Freezing one spin at a time: a lower bound for a sawtooth ring of 5 triangles in the Hubbard model

The 10 sites have one orbital each, and the 15 bonds are 1–2–3–4–5, 1–5, 1–6, 1–7, 2–6, 2–8, 3–8, 3–9, 4–9, 4–10, 5–7 and 5–10. The Hamiltonian is H = −t Σ hᵢⱼ + U Σ nᵢ↑nᵢ↓, where hᵢⱼ = Σσ (c†ᵢσ cⱼσ + h.c.) hops along a bond. Here t = −1 and U = 8, so energies are in units of |t|.

We bound E₀, the lowest energy of this finite lattice model with eight electrons, from below using only 10×10 matrices.

Bounds are rounded outwards (lower ones down, upper ones up), unless marked “about”. Gaps and percentages come from the printed numbers.

The one-electron levels are −1.827 (twice), −1.338 (twice), −1.236, 0.209 (twice), 1.956 (twice) and 3.236, so eight free electrons close a shell below a gap of 0.102. Minimizing the one-body part and the interaction separately gives about −12.66. From above, the best determinant found, with Sᶻ = 2, gives −5.876 and a Lanczos vector of spin 0 over 44,100 determinants gives E₀ ≤ −7.042, a correlation energy of 1.166.

Every multiplet has a state with four electrons of each spin. Write H = H↑ + H↓, where H↑ has the up spins' one-body terms and half of the interaction. The down electrons don't move in H↑ (a Falicov–Kimball model), so its minimum is found by freezing them on four sites, raising those by 4, and filling the lowest four levels. H↓ has the same minimum. There are 210 patterns, in 26 symmetry classes, and all were bounded in interval arithmetic in <0.01 s. These are the lowest eight and the highest two. A bond is cut if just one of its ends holds a frozen electron.

frozen on | equivalent patterns | bonds cut | moving electrons there | energy ≥
{1, 6, 7, 9} | 5 | 6 | 0.12 | −4.8343
{1, 6, 7, 8} | 10 | 6 | 0.15 | −4.6357
{6, 7, 8, 9} | 5 | 8 | 0.18 | −4.4381
{3, 6, 7, 9} | 10 | 8 | 0.15 | −4.3715
{1, 2, 7, 8} | 5 | 6 | 0.14 | −4.3478
{2, 6, 7, 9} | 10 | 8 | 0.17 | −4.3331
{1, 2, 6, 7} | 10 | 4 | 0.11 | −4.3151
{3, 6, 7, 8} | 10 | 8 | 0.17 | −4.2502
{3, 4, 5, 6} | 5 | 10 | 0.23 | −3.3353
{1, 2, 3, 4} | 5 | 10 | 0.28 | −2.7809

With {1, 6, 7, 9} frozen, the filled levels are −1.753, −1.281, −1.098 and −0.702, and the next is 1.583. Before rounding, the filled levels add up to the table's first energy, so E₀ ≥ 2×(−4.8343) = −9.6686. That closes 53% of the distance from −12.66 to the upper bound and leaves 225% of the correlation energy.

Nothing yet makes the frozen and the moving electrons share one density, as the two spins do at Sᶻ = 0 in any multiplet. Adding Σ wᵢ(nᵢ↑ − nᵢ↓) to H↑ and subtracting it from H↓ leaves H unchanged, and keeps the halves mirror images. A moving electron now pays wᵢ and a frozen one −wᵢ. The table gives mean densities per spin and site for the pattern above, each rounded on its own, and tuned values of w, with w₁ = 0.

equivalent sites | frozen | moving | trial state | w
1, 2, 3, 4, 5 | 1/5 | 0.53 | 0.38 | 0
6, 7, 8, 9, 10 | 3/5 | 0.27 | 0.42 | −0.29

lowest patterns now | bonds cut | filled levels' sum ≥ | Σw over the pattern | energy ≥
{1, 2, 7, 8} | 6 | −4.9523 | −0.58 | −4.3723
{1, 6, 7, 9} | 6 | −5.2339 | −0.87 | −4.3639
{1, 2, 6, 7} | 4 | −4.9278 | −0.58 | −4.3478
{1, 6, 7, 8} | 6 | −5.0243 | −0.87 | −4.1543
{3, 5, 7, 8} | 8 | −4.7297 | −0.58 | −4.1497
{1, 2, 3, 6} | 6 | −4.4065 | −0.29 | −4.1165

So E₀ ≥ 2×(−4.3723) = −8.7446, and the gap shrinks by 35%, to 146% of the correlation energy. For other U and electron numbers N the same steps give:

U | N | a lowest pattern at w = 0 | bonds cut | E₀ ≥ | with tuned w | E₀ ≤ (determinant)
−4 | 8 | {1, 2, 3, 4} | 10 | −23.280 | −22.758 | −21.230
0.5 | 8 | {6, 7, 8, 9} | 8 | −12.158 | −11.953 | −11.797
2 | 8 | {1, 6, 7, 9} | 6 | −11.128 | −10.545 | −9.514
4 | 8 | {1, 6, 7, 9} | 6 | −10.396 | −9.539 | −7.426
16 | 8 | {1, 6, 7, 9} | 6 | −9.101 | −8.286 | −5.341
8 | 2 | {1} | 4 | −3.655 | −3.655 | −3.654
8 | 4 | {7, 8} | 4 | −7.174 | −6.604 | −6.330
8 | 6 | {6, 7, 8} | 6 | −9.489 | −8.997 | −7.357
8 | 10 | {6, 7, 8, 9, 10} | 10 | −5.339 | −4.633 | −2.528
8 | 12 | {2, 3, 4, 5, 6, 7} | 10 | 6.471 | 6.747 | 9.348
8 | 14 | {1, 2, 3, 4, 5, 6, 7} | 6 | 20.170 | 21.318 | 24.106